Moment hierarchy for the spin-1/2 Heisenberg model on the hyperoctagon lattice

Spins 1/2 sit on the infinite hyperoctagon lattice (the cubic three-coordinated net (10,3)-a). Its 3D cell has four sites (A1 to A4), and A3(0,1,0) is A3 shifted by (0,1,0) cells. Each cell's six bonds are equivalent, with J = 1: A1–A2, A1–A3(0,1,0), A1–A4(0,0,−1), A2–A3, A2–A4, A3–A4(1,0,0).
H = Σ J Sᵢ·Sⱼ counts each bond once, with ħ = 1. Bound the ground-state energy per site, e.

Bounds and proved ranges are rounded outwards (lower ends down, upper ends up), and a tiny safety margin can shift even round values. Gaps and percentages come from the printed numbers.

Let c be the mean of ⟨S·S⟩ over the bonds. Then e = 1.5 c. Squares give a first bound. Their four-spin terms cancel by S×S = iS, and an unbonded pair is given its extreme S·S.
Let S be A1's spin, and L the sum over A2, A3(0,1,0), A4(0,0,−1). For U = −2.5 S − 0.5 L + iS×L and V = 1.2 + S·L,
  0 ≤ U†·U + V² = 6.1275 + 7.9 S·L + L².
On average S·L = 3c and L² ≤ 3.75, so 23.7 c ≥ −9.8775.
Multiplying by 5/79 gives e ≥ −0.6252.

Any state bounds e from above. These repeat a unit along the given cell vectors, perhaps with commuting or disjoint gates on top, so that interval arithmetic can evaluate them on the infinite lattice.
optimized unit | repeated by | e ≤
eight unentangled spins | (1,1,0) (1,0,1) (0,1,1) | −0.375 + 10⁻⁶
eight spins with 12 commuting gates exp(−iθSᶻSᶻ), one a bond, in local axes | (1,1,0) (1,0,1) (0,1,1) | −0.5191
one 16-site cluster | (1,1,2) (1,−1,0) (0,1,−1) | −0.4942
one 16-site cluster joined by four 4-site gates | (2,2,0) (1,0,1) (0,1,1) | −0.5349

The matrix ⟨P†Q⟩ over any list of operators is positive semidefinite in every state. A ground state averaged over symmetries keeps its energy, so entries can be equated under translations and 24 point operations, and many vanish or coincide by spin symmetries and time reversal. Optimizing over the remaining entries, or moments, is a semidefinite program, whose dual certificate is verified in interval arithmetic. The list is centred on A1, with 1 included, and reach is the sum of an operator's sites' distances from the centre, in bonds. For example, with A1, A2, A3(0,1,0) as sites 0 to 2, the matrix's real part, summed over components, includes
P \ Q | S₀ | S₁ | S₂ | iS₀×S₁ | iS₀×S₂
S₀ | 3/4 | c | c | −c | −c
S₁ | c | 3/4 | ⟨S₁·S₂⟩ | c | 0
S₂ | c | ⟨S₁·S₂⟩ | 3/4 | 0 | c
iS₀×S₁ | −c | c | 0 | 3/8 − (1/2)c | (1/2)⟨S₁·S₂⟩
iS₀×S₂ | −c | 0 | c | (1/2)⟨S₁·S₂⟩ | 3/8 − (1/2)c

rung | operators added (how many) | moments | e ≥ | relative gap to −0.5349 | seconds
1 | Sᵢ to reach 1 (4) | 2 | −1.1251 | 110% | <0.1
2 | Sᵢ to reach 6 (129) | 104 | −1.1251 | 110% | 0.1
3 | Sᵢ·Sⱼ on bonds to reach 13 (237) | 359 | −0.7865 | 47% | 2
4 | Sᵢ×Sⱼ on bonds to reach 9 (93) | 547 | −0.5816 | 8.7% | 2
5 | rank-2 SᵢSⱼ on bonds to reach 9 (93) | 547 | −0.5816 | 8.7% | 2
6 | products of spins two steps apart to reach 4 (72) | 1058 | −0.5764 | 7.8% | 5
7 | three-spin products to reach 3 (36) | 1304 | −0.5637 | 5.4% | 5
8 | Sᵢ×Sⱼ on bonds to reach 11 (150); rank-2 SᵢSⱼ on bonds to reach 13 (237); products of spins two steps apart to reach 8 (387); three-spin products to reach 8 (120) | 3765 | −0.5600 | 4.7% | 74
Rank 2 is the symmetric traceless part of the tensor product, and pairs two steps apart get all three products. Three-spin products live on connected triples, as Sᵢ(Sⱼ·Sₖ) and Sᵢ·(Sⱼ×Sₖ). The levels of a three-arm star require 3c ≥ −1.25, but rungs 1, 2 and 3 have −2.250, −2.250 and −1.573. Rung 4 has −1.163.

Starting from rung 7's −0.5637, each group of operators is either dropped or extended by one shell, and the extensions' gains were used to choose rung 8:
operators | e ≥ if dropped | next reach (how many) | moments | e ≥ if extended
Sᵢ | −0.5685 | 7 (198) | 1483 | −0.5637
Sᵢ·Sⱼ on bonds | −0.5642 | not run | – | –
Sᵢ×Sⱼ on bonds | −0.5705 | 11 (150) | 1553 | −0.5629
rank-2 SᵢSⱼ on bonds | −0.5637 | 11 (150) | 1553 | −0.5637
products of spins two steps apart | −0.5675 | 6 (162) | 1702 | −0.5619
three-spin products | −0.5764 | 5 (48) | 1379 | −0.5626
Dropping three-spin products costs most, 0.0127 or 44% of that rung's gap. Of the extensions that were run, that of products of spins two steps apart gains most, 0.0018 or 6.3% of that rung's gap. Adding Sᵢ·Sⱼ on bonds gained 0.3386 at first, but only 0.0005 of that is lost by dropping them now.

Rung 8 raises the −0.6252 worked out above to −0.5600, with a separate certificate that isn't printed. So −0.5600 ≤ e ≤ −0.5349, which is 0.1599 to 0.1850 below the unentangled state's −0.375. Quantum Monte Carlo on 864 sites at temperature 1/40 gives an uncertified −0.5405 ± 0.0001, 78% of the way from the lower bound to the upper. Minimizing and maximizing a mean under rung 7 and e ≤ −0.5349 bounds it too.
symmetry-averaged mean | rung 8, uncertified | proved range
S·S on A1–A3 (2 steps) | 0.179 | 0.101 to 0.227
S·S on A1–A3(−1,0,0) (3 steps) | −0.157 | −0.257 to 0.007
S·S on A1–A1(0,1,0) (3 steps) | −0.157 | −0.262 to 0.011
S·S on A1–A2(1,0,0) (4 steps) | 0.153 | −0.039 to 0.237
S·S on A1–A1(1,1,0) (4 steps) | 0.152 | ≥ −0.083

At other values of the spin S, rung 7 and a state with commuting gates, its repeating unit and angles chosen afresh for each row, give these bounds, beside the rung's uncertified means, all divided by S²:
S | e/S² ≥ | e/S² ≤ | relative gap | c | S·S on A1–A3
1 | −1.8546 | −1.7696 | 4.8% | −1.24 | 0.82
3/2 | −1.7273 | −1.6755 | 3.1% | −1.15 | 0.88
2 | −1.6670 | −1.6300 | 2.3% | −1.11 | 0.91
5/2 | −1.6319 | −1.6032 | 1.8% | −1.09 | 0.93
3 | −1.6090 | −1.5856 | 1.5% | −1.07 | 0.94